Ground-state phase diagram of the Ising model on the bcc lattice

The infinite bcc lattice consists of the integer points (x, y, z) with all three coordinates even or all odd, with metric R² = x² + y² + z². Each site has a spin σ = ±1, and H = Σ J σᵢσⱼ + Σ Y σᵢσⱼσₖσₗ, counting each pair once, with couplings labelled by symmetry class. Y acts on every image of the tetrahedron (0,0,0), (2,0,0), (1,−1,1), (1,1,1) (6 per site).

class | R² | example | pairs per site
1 | 3 | (0,0,0) to (1,1,1) | 4
2 | 4 | (0,0,0) to (2,0,0) | 3

Bound the ground-state energy per site, E₀, for all real J₁, J₂ and Y.

With spatial averages C = ⟨σᵢσⱼ⟩ and U = ⟨σᵢσⱼσₖσₗ⟩, the energy per site is E = 4J₁C₁ + 3J₂C₂ + 6YU. An inequality that holds in every state of a small cluster can be averaged over all the cluster's symmetry images. That makes it a linear constraint on these moments in any configuration, periodic or not. Below, a, b, c, … are the values on a cluster's sites, in order, and brackets give the classes of their pairs.

On the tetrahedron a (0,0,0), b (2,0,0), c (1,−1,1), d (1,1,1), add these lines, whose means follow the arrows:
  −(ab + cd) → −2C₂
  abcd → U
Over 2⁴ states the least sum is −1, so L₁ = 1 − 2C₂ + U ≥ 0.
On the tetrahedron a (0,0,0), b (2,0,0), c (1,−1,1), d (1,1,1) [ac, ad, bc, bd in class 1; ab, cd in 2; abcd in U], ⟨(1−a)(1−b)(1+c)(1+d) + (1+a)(1+b)(1−c)(1−d)⟩ = 2 − 8C₁ + 4C₂ + 2U, so L₂ = 1 − 4C₁ + 2C₂ + U ≥ 0.
On the sites of L₂, ⟨(1−a)(1−b)(1−c)(1−d) + (1+a)(1+b)(1+c)(1+d)⟩ = 2 + 8C₁ + 4C₂ + 2U, so L₃ = 1 + 4C₁ + 2C₂ + U ≥ 0.

These, with the obvious 1 − U ≥ 0, enclose a polytope with 4 vertices. As E is linear, its least value at a vertex bounds E₀ from below.

vertex | k with Lₖ = 0 | C₁ | C₂ | U | E
I | 1, 2 | 1 | 1 | 1 | 4J₁ + 3J₂ + 6Y
II | 1, 3 | −1 | 1 | 1 | 3J₂ + 6Y − 4J₁
III | 1, 2, 3 | 0 | 0 | −1 | −6Y
IV | 2, 3 | 0 | −1 | 1 | 6Y − 3J₂

Periodic structures realize these:
I: σ = +1 everywhere.
II: σ = −1 only where x ≡ 0 mod 2 (2-site cell, B2 order).
III: σ = −1 only where x + y + z ≡ 0 mod 4 (4-site cell, D0₃ order).
IV: σ = −1 only where x + y + z ≡ 0, 1 mod 4 (4-site cell, B32 order).

As all 4 are realized, the bound is always exact. A realized vertex is a ground state wherever no adjacent vertex (in brackets) is lower:
I: J₁ ≤ 0 (II), 4J₁ + 3J₂ + 12Y ≤ 0 (III), 2J₁ + 3J₂ ≤ 0 (IV).
II: J₁ ≥ 0 (I), 4J₁ ≥ 3J₂ + 12Y (III), 2J₁ ≥ 3J₂ (IV).
III: 4J₁ + 3J₂ + 12Y ≥ 0 (I), 3J₂ + 12Y ≥ 4J₁ (II), 4Y ≥ J₂ (IV).
IV: 2J₁ + 3J₂ ≥ 0 (I), 3J₂ ≥ 2J₁ (II), J₂ ≥ 4Y (III).

The last table starts from the box in which each moment has its own range, and admits the Lₖ by cluster size. It counts the region's vertices and those that a structure realizes. The searches whose results were kept took 0.04 s, with candidate clusters and inequalities already listed.

inequalities | vertices | realized | relative volume
none | 8 | 2 | 6.00
up to 4 sites | 4 | 4 | 1.00